Choosing moments to bound the energy of a C₁₂H₁₂ non-Kekulé diradical with one pentagon in the Hubbard model

The molecule is C₁₂H₁₂, with the SMILES [CH2]C(=C)C1=CC(C=C)=C([CH2])C1=C. Its 12 carbons, numbered in that order, have one π orbital each, and the 12 bonds are 1–2–3, 4–5–6–7–8, 9–10, 11–12, 2–4, 4–11, 6–9 and 9–11. The Hamiltonian is H = −t Σ hᵢⱼ + U Σ nᵢ↑nᵢ↓, where hᵢⱼ = Σσ (c†ᵢσ cⱼσ + h.c.) hops along a bond. Here t = 1 and U = 3, so energies are in units of t.

E₀ is the lowest energy of this finite lattice model with 12 π electrons. Which of 10 families of constraints raise a lower bound on it most?

Bounds are rounded outwards (lower ones down, upper ones up), and in the table of candidates, shares between 1.5% and 2% are rounded down. Unless stated otherwise, gaps and percentages come from the printed numbers.

The Hückel levels are −2.408, −1.733, −1.362, −0.854, −0.734, 0 (twice), 0.529, 0.938, 1.385, 2.071 and 2.169, so 12 free electrons leave an open shell, with two in the two orbitals at 0, at a total of −14.18. With the interaction, the best determinant found, with Sᶻ = 1, gives E₀ ≤ −6.631, and a Lanczos vector of spin 1 over 853,776 determinants gives E₀ ≤ −7.821. Their difference, 1.190, serves as the correlation energy.

A ground state makes the matrix ⟨A†B⟩ positive semidefinite for A, B in any list of operators, and has ⟨A†(Σnᵢ − 12)⟩ = 0, so the least ⟨H⟩ under these conditions is a lower bound. The first list has 1, cᵢσ, nᵢ, nᵢ↑nᵢ↓, cᵢ↑cᵢ↓, the spins Sᵢ and their adjoints. Averaging over spin rotations and the symmetry (1↔3) leaves 413 unknown moments, and the bound is −14.165. No state has the optimal moments found. They make atom 2 empty, single and double with probabilities p₀ = 0.000, p₁ = 1.000 and p₂ = 0.000, for which Cauchy–Schwarz limits √(⟨h₁₂⟩² + ⟨h₂₃⟩² + ⟨h₂₄⟩²) to √(8p₁)(√p₀ + √p₂) = 0.00, yet they have √(1.283² + 1.283² + 0.793²) = 1.98.

At atom 2 the equations of motion are
  [c₂↑, H] = −c₁↑ − c₃↑ − c₄↑ + 3n₂↓c₂↑,
  [n₂↓c₂↑, H] = 3n₂↓c₂↑ − (n₂↓c₁↑ − S⁻₂c₁↓ + c†₁↓c₂↑c₂↓) − (n₂↓c₃↑ − S⁻₂c₃↓ + c†₃↓c₂↑c₂↓) − (n₂↓c₄↑ − S⁻₂c₄↓ + c†₄↓c₂↑c₂↓).
They suggest some of these 10 candidates, each taken together with adjoints, spin-rotated images and i ↔ j:
- Hubbard operators: nᵢ↓cᵢ↑ on the 12 atoms
- bond hops: c†ᵢσ cⱼσ′ on the 12 bonds
- spin-dressed electrons: Sᶻᵢcⱼ↑ + S⁻ᵢcⱼ↓ on the 12 bonds
- charge-dressed electrons: nᵢcⱼ↑ on the 12 bonds
- pair-dressed holes: c†ⱼ↓cᵢ↑cᵢ↓ on the 12 bonds
- spin-3/2 operators: S⁺ᵢcⱼ↓ on the 12 bonds
- spin twists: Sᵢ×Sⱼ on the 12 bonds
- distant charge dressings: nᵢcₖ↑ on the 17 pairs i, k two bonds apart
- distant pair dressings: c†ₖ↓cᵢ↑cᵢ↓ on the 17 pairs i, k two bonds apart
- two-site density matrices: ρ ⪰ 0 on the 12 bonds

Each round tries every candidate left. The table gives the share of the remaining gap that it closes, and the best is kept. A row ends when its family is kept, and too large means over 3500 moments. Nothing tried in round 5 reaches 2%, so we stop there. Figures for sets whose bounds aren't printed use unrounded values.

candidate | round 1 | round 2 | round 3 | round 4 | round 5
Hubbard operators | 84%
bond hops | 78% | 5% | 12% | <0.1% | 1.7%
spin-dressed electrons | 0% | 56%
charge-dressed electrons | 60% | 16% | 5% | 4%
pair-dressed holes | 51% | 8% | 3% | 3% | too large
spin-3/2 operators | 0% | 0% | 20%
spin twists | 0% | 0% | 11% | <0.1% | 0.1%
distant charge dressings | 1% | 7% | 2% | 2% | too large
distant pair dressings | 0.3% | 3% | 1% | 1.5% | too large
two-site density matrices | 38% | 0% | 0.2% | 1% | 1%

round | added | moments | largest block | seconds for the kept set | E₀ ≥ | gap/correlation energy
1 | Hubbard operators | 580 | 22 | 0.3 | −8.840 | 86%
2 | spin-dressed electrons | 1188 | 44 | 1.5 | −8.270 | 38%
3 | spin-3/2 operators | 1348 | 44 | 1.6 | −8.179 | 30%
4 | charge-dressed electrons | 2291 | 66 | 10 | −8.166 | 29%

The spin-dressed electrons work together with the Hubbard operators: they raise the bound by under 0.001 in round 1, but by 0.570 in round 2. Once the Hubbard operators are in, the gain from bond hops falls from 4.974 to 0.050. Leaving one family out of the final set multiplies its gap by 3.0 (Hubbard operators), 2.5 (spin-dressed electrons), 1.24 (spin-3/2 operators) and 1.04 (charge-dressed electrons).

Here are some uncertified moments of the optima found, beside the symmetry-averaged trial state's. Spin correlations are left out where the energy needn't fix them yet.

moment | round 1 | round 2 | round 4 | trial state
⟨n₁⟩ | 1.001 | 0.999 | 1.000 | 1.000
⟨n₂⟩ | 0.992 | 0.998 | 1.000 | 0.999
⟨n₄⟩ | 1.004 | 1.013 | 1.014 | 1.009
⟨n₅⟩ | 1.003 | 1.007 | 1.006 | 1.008
⟨n₆⟩ | 1.004 | 1.012 | 1.013 | 1.009
⟨n₁↑n₁↓⟩ | 0.058 | 0.067 | 0.072 | 0.076
⟨n₂↑n₂↓⟩ | 0.140 | 0.141 | 0.148 | 0.152
⟨n₄↑n₄↓⟩ | 0.121 | 0.142 | 0.148 | 0.150
⟨n₅↑n₅↓⟩ | 0.107 | 0.124 | 0.127 | 0.141
⟨n₆↑n₆↓⟩ | 0.125 | 0.144 | 0.150 | 0.152
⟨h₁₂⟩ | 1.133 | 1.075 | 1.065 | 1.076
⟨h₂₄⟩ | 0.795 | 0.799 | 0.832 | 0.767
⟨h₄₅⟩ | 1.080 | 1.086 | 1.083 | 1.079
⟨h₄,₁₁⟩ | 0.857 | 0.836 | 0.831 | 0.766
⟨h₅₆⟩ | 1.032 | 1.043 | 1.069 | 1.070
⟨S₁·S₂⟩ | – | −0.330 | −0.298 | −0.295
⟨S₂·S₄⟩ | – | −0.218 | −0.169 | −0.132
⟨S₄·S₅⟩ | – | −0.315 | −0.280 | −0.263
⟨S₄·S₁₁⟩ | – | −0.209 | −0.168 | −0.126

The mean occupations per one-electron orbital, each rounded on its own, are:

level | round 1 | round 2 | round 4 | trial state
−2.408 | 1.953 | 1.927 | 1.932 | 1.917
−1.733 | 1.915 | 1.890 | 1.893 | 1.878
−1.362 | 1.872 | 1.855 | 1.853 | 1.843
−0.854 | 1.740 | 1.771 | 1.770 | 1.768
−0.734 | 1.689 | 1.742 | 1.748 | 1.756
0.000 | 0.986 | 0.990 | 0.992 | 1.001
0.529 | 0.416 | 0.320 | 0.309 | 0.277
0.938 | 0.213 | 0.199 | 0.200 | 0.211
1.385 | 0.118 | 0.139 | 0.141 | 0.155
2.071 | 0.058 | 0.089 | 0.086 | 0.098
2.169 | 0.053 | 0.087 | 0.084 | 0.095

With the multipliers checked in interval arithmetic, the families kept give −8.166 ≤ E₀ ≤ −7.821. For other values of U, here is the bracket with the first list and Hubbard operators, and the share of it that one more family closes.

U | 1 | 2 | 4 | 8 | 16
E₀ ≤ | −11.602 | −9.490 | −6.536 | −3.746 | −1.951
E₀ ≥ | −11.950 | −10.207 | −7.751 | −5.042 | −2.842
bond hops | 1% | 3% | 6% | 5% | 4%
spin-dressed electrons | 59% | 57% | 56% | 59% | 63%
charge-dressed electrons | 14% | 16% | 17% | 18% | 16%
pair-dressed holes | 11% | 9% | 7% | 5% | 2%
spin-3/2 operators | 0% | 0% | 0% | 0% | 0%
spin twists | 0% | 0% | 0% | 0% | 0%
distant charge dressings | 16% | 10% | 5% | 2% | 0.3%
distant pair dressings | 11% | 6% | 2% | 1% | 0.1%
two-site density matrices | 0% | 0% | 0% | 0% | 0%